Classical spins with compass and Kitaev terms on the simple cubic lattice, with J₁, K₁ and K₂

The infinite simple cubic lattice consists of the integer points (x, y, z), with metric R² = x² + y² + z². Each site has a classical unit vector S in three dimensions, and each pair of class 1 has the energy J₁ S·S′ + K₁(n·S)(n·S′) and each pair of class 2 has the energy K₂ S_γS′_γ. For the separation (x, y, z) from S to S′, n is the shortest integer vector along it, and γ is the axis on which n vanishes.

class | R² | example | pairs per site
1 | 1 | (0,0,0) to (1,0,0) | 3
2 | 2 | (0,0,0) to (1,1,0) | 6

Bound the ground-state energy per site, E₀, for (J₁, K₁, K₂) = (−2, 2, 1), (4, 2, −1), (2, −5, 2) and (2, 3, 1).

Lower bounds given as decimals are rounded down. Gaps come from the printed bounds.

The Luttinger–Tisza method relaxes |S| = 1 on every site to ⟨|S|²⟩ = 1 on average. The energy is then a quadratic form in Fourier modes, so E₀ ≥ min λ(k), where λ is the lowest eigenvalue of Λ = ½ Σ M e^(ik·r), summed over the separations r, with M the matrix of a bond S·MS′. Here k·r = ux + vy + wz. The nonzero upper entries are
Λ(x,x) = J₁(cos u + cos v + cos w) + K₁ cos u + 2K₂ cos v cos w
Λ(y,y) = J₁(cos u + cos v + cos w) + K₁ cos v + 2K₂ cos u cos w
Λ(z,z) = J₁(cos u + cos v + cos w) + K₁ cos w + 2K₂ cos u cos v

Symmetric points of the zone, with some exact eigenvalues, are:
k₁ = (0°, 0°, 0°): 3J₁ + K₁ + 2K₂ (×3)
k₂ = (180°, 0°, 0°): J₁ + K₁ − 2K₂ (×2), J₁ − K₁ + 2K₂
k₃ = (180°, 180°, 0°): −J₁ − K₁ − 2K₂ (×2), K₁ + 2K₂ − J₁
k₄ = (180°, 180°, 180°): 2K₂ − 3J₁ − K₁ (×3)

For (−2, 2, 1), the largest singular value of M is 2 in class 1 and 1 in class 2, so term by term E₀ ≥ −3·2 − 6·1 = −12.
In floating point, λ = −2, −2, −2, 6 at the symmetric points. The least found is −2, at k₁, k₂ and k₃. A grid of N steps along each reciprocal period misses at most B(2π/N)²/8, where B sums bounds on Λ's second derivatives in those phases. With B = 12, the grids N = 8, 64 (refined only where needed, in interval arithmetic) each have the least λ = −2, and so prove E₀ ≥ −2.93, −2.015, in 2 s.
Parallel spins along (0,0,−1) have energies per site, coupling by coupling, of (−6, 2, 2) and E = −2. So −2.015 ≤ E₀ ≤ −2. Relative to the size of the upper bound, the gaps were 500% (terms) and 0.75% (Luttinger–Tisza, all from the grid and rounding).

For (4, 2, −1), the largest singular value of M is 6 in class 1 and 1 in class 2, so term by term E₀ ≥ −3·6 − 6·1 = −24.
Here λ = 12, 0, −4, −16 at the symmetric points. The least found is −16, at k₄. With B = 18, the grids N = 8, 64, 8192 each have the least λ = −16, and so prove E₀ ≥ −17.4, −16.022, −16.0001.
Collinear spins with periods (1,1,0), (1,0,1), (0,1,1), pointing along [0,0,−1] at (0,0,0); [0,0,1] at (1,0,0), have energies (−12, −2, −2) and E = −16. So −16.0001 ≤ E₀ ≤ −16. The gaps were 50% (terms) and 0.00063% (Luttinger–Tisza, all from the grid and rounding).

For (2, −5, 2), the largest singular value of M is 3 in class 1 and 2 in class 2, so term by term E₀ ≥ −3·3 − 6·2 = −21.
Here λ = 5, −7, −3, 3 at the symmetric points. The least found is −7, at k₂. With B = 18, the grids N = 8, 64, 8192 each have the least λ = −7, and so prove E₀ ≥ −8.4, −7.022, −7.0001, in 0.2 s.
Collinear spins with periods (1,0,0), (0,1,0), (0,0,2), pointing along [−1,0,0] at (0,0,0); [1,0,0] at (0,0,1), have energies (2, −5, −4) and E = −7. So −7.0001 ≤ E₀ ≤ −7. The gaps were 200% (terms) and 0.0014% (Luttinger–Tisza, all from the grid and rounding).

For (2, 3, 1), the largest singular value of M is 5 in class 1 and 1 in class 2, so term by term E₀ ≥ −3·5 − 6·1 = −21.
Here λ = 11, 1, −7, −7 at the symmetric points. The least found is −7, at k₃ and k₄. With B = 15, the grids N = 8, 64, 1024 each have the least λ = −7, and so prove E₀ ≥ −8.2, −7.019, −7.0001, in 6 s.
Collinear spins with periods (1,1,0), (1,0,1), (0,1,1), pointing along [1,0,0] at (0,0,0); [−1,0,0] at (1,0,0), have energies (−6, −3, 2) and E = −7. So −7.0001 ≤ E₀ ≤ −7. The gaps were 200% (terms) and 0.0014% (Luttinger–Tisza, all from the grid and rounding).